Ground-state phase diagram of the 3-state Potts model on the square-octagon lattice

The infinite square-octagon lattice consists of the integer points (x, y) with exactly one coordinate divisible by 3, with metric R² = x² + y². Each site has one of 3 colours s, and H = Σ J δ(sᵢ, sⱼ), counting each pair once, with couplings labelled by symmetry class.

class | R² | example | pairs per site
1 | 1 | (1,0) to (2,0) | 1/2
2 | 2 | (1,0) to (0,1) | 1
4 | 5 | (2,0) to (0,1) | 2

Bound the ground-state energy per site, E₀, for all real J₁, J₂ and J₄.

With spatial averages P = ⟨δ(sᵢ, sⱼ)⟩, the energy per site is E = (1/2)J₁P₁ + J₂P₂ + 2J₄P₄. An inequality that holds in every state of a small cluster can be averaged over all the cluster's symmetry images. That makes it a linear constraint on these moments in any configuration, periodic or not. Below, a, b, c, … are the values on a cluster's sites, in order, and brackets give the classes of their pairs.

On the triangle a (1,0), b (2,0), c (0,1) [ab in class 1; ac in 2; bc in 4], weights −1, 1, 1 give ⟨Σ N²⟩ = 3 − 2P₁ − 2P₂ + 2P₄ ≥ 1, or L₁ = 1 − P₁ − P₂ + P₄ ≥ 0. Here N is the total weight of the sites of one colour, and 3 integers with a given sum have the least Σ N² when as equal as possible.
On the sites of L₁, weights 1, −1, 1 give ⟨Σ N²⟩ = 3 − 2P₁ + 2P₂ − 2P₄ ≥ 1, or L₂ = 1 − P₁ + P₂ − P₄ ≥ 0.
On the sites of L₁, weights 1, 1, −1 give ⟨Σ N²⟩ = 3 + 2P₁ − 2P₂ − 2P₄ ≥ 1, or L₃ = 1 + P₁ − P₂ − P₄ ≥ 0.
On the 8-site cluster a (1,0), b (2,0), c (0,1), d (3,1), e (0,2), f (3,2), g (1,3), k (2,3), with [ab] for δ(a, b), add these lines, whose means follow the arrows:
  [ab] + [ce] + [df] + [gk] → 4P₁
  [ac] + [bd] + [eg] + [fk] → 4P₂
  [ad] + [ae] + [bc] + [bf] + [cg] + [dk] + [ek] + [fg] → 8P₄
Over 3⁸ states the least sum is 2, so L₄ = −1 + 2P₁ + 2P₂ + 4P₄ ≥ 0.

These, with the obvious P₁ ≥ 0, P₂ ≥ 0 and P₄ ≥ 0, enclose a polytope with 7 vertices. As E is linear, its least value at a vertex bounds E₀ from below.

vertex | k with Lₖ = 0 | P₁ | P₂ | P₄ | E
I | 1, 2, 3 | 1 | 1 | 1 | (J₁ + 2J₂ + 4J₄)/2
II | 1, 2 | 1 | 0 | 0 | J₁/2
III | 4 | 1/2 | 0 | 0 | J₁/4
IV | 1, 3 | 0 | 1 | 0 | J₂
V | 4 | 0 | 1/2 | 0 | J₂/2
VI | 2, 3 | 0 | 0 | 1 | 2J₄
VII | 4 | 0 | 0 | 1/4 | J₄/2

Periodic structures realize these:
I: colour 1 everywhere.
II: colour 1 where x ≡ 1, 2 mod 3; otherwise colour 2 (4-site cell).
III: colour 1 where y ≡ 1 mod 3; colour 2 for 2; otherwise colour 3 (4-site cell).
IV: colour 1 where x + y ≡ 0 mod 2; otherwise colour 2 (8-site cell).
V: colour 1 where 3x + y ≡ 2, 5 mod 6; colour 2 for 0, 4; otherwise colour 3 (8-site cell).
VI: colour 1 where 3x + y ≡ 0, 1, 5 mod 6; otherwise colour 2 (8-site cell).
VII: colour 1 where 2x + 3y ≡ 1, 2 mod 6; colour 2 for 0, 4; otherwise colour 3 (8-site cell).

As all 7 are realized, the bound is always exact. A realized vertex is a ground state wherever no adjacent vertex (in brackets) is lower:
I: J₂ + 2J₄ ≤ 0 (II), J₁ + 4J₄ ≤ 0 (IV), J₁ + 2J₂ ≤ 0 (VI).
II: J₂ + 2J₄ ≥ 0 (I), J₁ ≤ 0 (III), 2J₂ ≥ J₁ (IV), 4J₄ ≥ J₁ (VI).
III: J₁ ≥ 0 (II), 2J₂ ≥ J₁ (V), 2J₄ ≥ J₁ (VII).
IV: J₁ + 4J₄ ≥ 0 (I), J₁ ≥ 2J₂ (II), J₂ ≤ 0 (V), 2J₄ ≥ J₂ (VI).
V: J₁ ≥ 2J₂ (III), J₂ ≥ 0 (IV), J₄ ≥ J₂ (VII).
VI: J₁ + 2J₂ ≥ 0 (I), J₁ ≥ 4J₄ (II), J₂ ≥ 2J₄ (IV), J₄ ≤ 0 (VII).
VII: J₁ ≥ 2J₄ (III), J₂ ≥ J₄ (V), J₄ ≥ 0 (VI).

The last table starts from the box in which each moment has its own range, and admits the Lₖ by cluster size. It counts the region's vertices and those that a structure realizes. The searches whose results were kept took 0.04 s, with candidate clusters and inequalities already listed.

inequalities | vertices | realized | relative volume
none | 8 | 4 | 2.04
up to 3 sites | 5 | 4 | 1.02
up to 8 sites | 7 | 7 | 1.00